Four bosons on a ring with a sideways force

Four bosons (ħ = m = 1) move in the continuum on a ring of circumference 8, with −4 ≤ x ≤ 4, in the potential v(x) = −2 cos(πx/4). They have the softened dipolar repulsion w(r) = 2/(r² + 0.5625)^(3/2) along the chord r = (8/π)|sin(πΔx/8)|. E is the lowest level without flux. What does a flux Φ of half a quantum do?

Bounds, including those on w and one-particle levels, are rounded outwards (lower ones down, upper ones up). Gaps come from the printed numbers.

The lowest one-particle levels are:
Φ | orbital | free wavenumber | energy to first order in v | certified at least
0 | 1 | 0 | 0 + 0 | −1.465
0 | 2, 3 | ±(1/4)π | 0.308 + 0 ± 0 | −0.438, 0.490
0 | 4, 5 | ±(1/2)π | 1.234 + 0 ± 0 | 1.336, 1.836
½ | 1, 2 | ±(1/8)π | 0.077 + 0 ± 1.000 | −1.465, −0.438
Dropping w gives E ≥ −4 × 1.465 = −5.860, and w ≥ w(8/π) ≥ 0.106 for each of six pairs raises that to −5.224.

A preliminary trial state gives E ≤ 1.9. Bazley's inequality w ≥ P[P(w + c)⁻¹P]⁻¹P − c holds for any projection P and shift c > 0. If P keeps the orbital products with energy under the cutoff 1.9 + 6c, all others stay at or above 1.9, and a finite matrix gives the bound. Projected singly, the pairs in the orbitals (1,1,1,1), even or odd under exchange, would trade means for harmonic means:
pair | number | ⟨w⟩ | 1/⟨1/(w + 0.15)⟩ − 0.15
(1,1) even | 6 | 2.279 | 1.182
First order is about −5.860 + 6 × 2.279 ≈ 7.814. The cutoff 2.8 keeps 77 states and gives 1.524. The best trial state's main configurations in the first eight orbitals have these uncertified weights.
orbitals | energy | in that matrix's lowest state | in the best trial state
(1,1,1,3) | −3 × 1.465 + 0.490 = −3.905 | 0.2908 | 0.2700
(1,1,3,3) | −2 × 1.465 + 2 × 0.490 = −1.950 | 0.1785 | 0.1759
(1,1,3,5) | −2 × 1.465 + 0.490 + 1.836 = −0.604 | 0.0902 | 0.0949
(1,1,1,5) | −3 × 1.465 + 1.836 = −2.559 | 0.0993 | 0.0928
(1,1,2,2) | −2 × 1.465 − 2 × 0.438 = −3.806 | 0.0692 | 0.0650
(1,1,2,4) | −2 × 1.465 − 0.438 + 1.336 = −2.032 | 0.0616 | 0.0589
(1,1,1,1) | −4 × 1.465 = −5.860 | 0.0599 | 0.0542
all others | – | 0.1505 | 0.1883

Rayleigh–Ritz gives upper bounds, and gaps are relative to w's effect, 7.61.
c | cutoff | states | lower | upper | gap | time
0.15 | 2.8 | 77 | 1.52 | 1.90 | 5.0% | 0.11 s
0.7 | 6.1 | 187 | 1.712 | 1.776 | 0.84% | 0.15 s
1.5 | 10.9 | 466 | 1.7442 | 1.7538 | 0.13% | 0.45 s
3 | 19.9 | 1316 | 1.75075 | 1.75173 | 0.013% | 2.3 s
At the fixed cutoff 10.9, c = 0.075 gives 1.7302, c = 0.75 gives 1.7404, c = 1.5 gives 1.7442 and c = 1.65 gives only the omitted states' 10.9 − 6 × 1.65 = 1. Altogether 1.75075 ≤ E ≤ 1.75173.

The same method encloses the other state.
state | bound without w | main orbitals and weight | lower | upper | minus E
lowest level at Φ = ½ | −5.860 | (1,1,1,3), 29% | 1.8309 | 1.8321 | [0.07917, 0.08135]
The flux raises the ground state by between 0.07917 and 0.08135.

Other repulsions give:
w | ground state at Φ = 0 | at Φ = ½ | shift
0.2/(r² + 0.5625)^(3/2) | [−4.57688, −4.57631] | [−4.57677, −4.57617] | [−0.00046, 0.00071]
0.5/(r² + 0.5625)^(3/2) | [−2.9687, −2.9612] | [−2.9679, −2.9603] | [−0.0067, 0.0084]
1/(r² + 0.5625)^(3/2) | [−0.9254, −0.9160] | [−0.9179, −0.9079] | [−0.0019, 0.0175]
3/(r² + 0.5625)^(3/2) | [3.45005, 3.45067] | [3.63418, 3.63490] | [0.18351, 0.18485]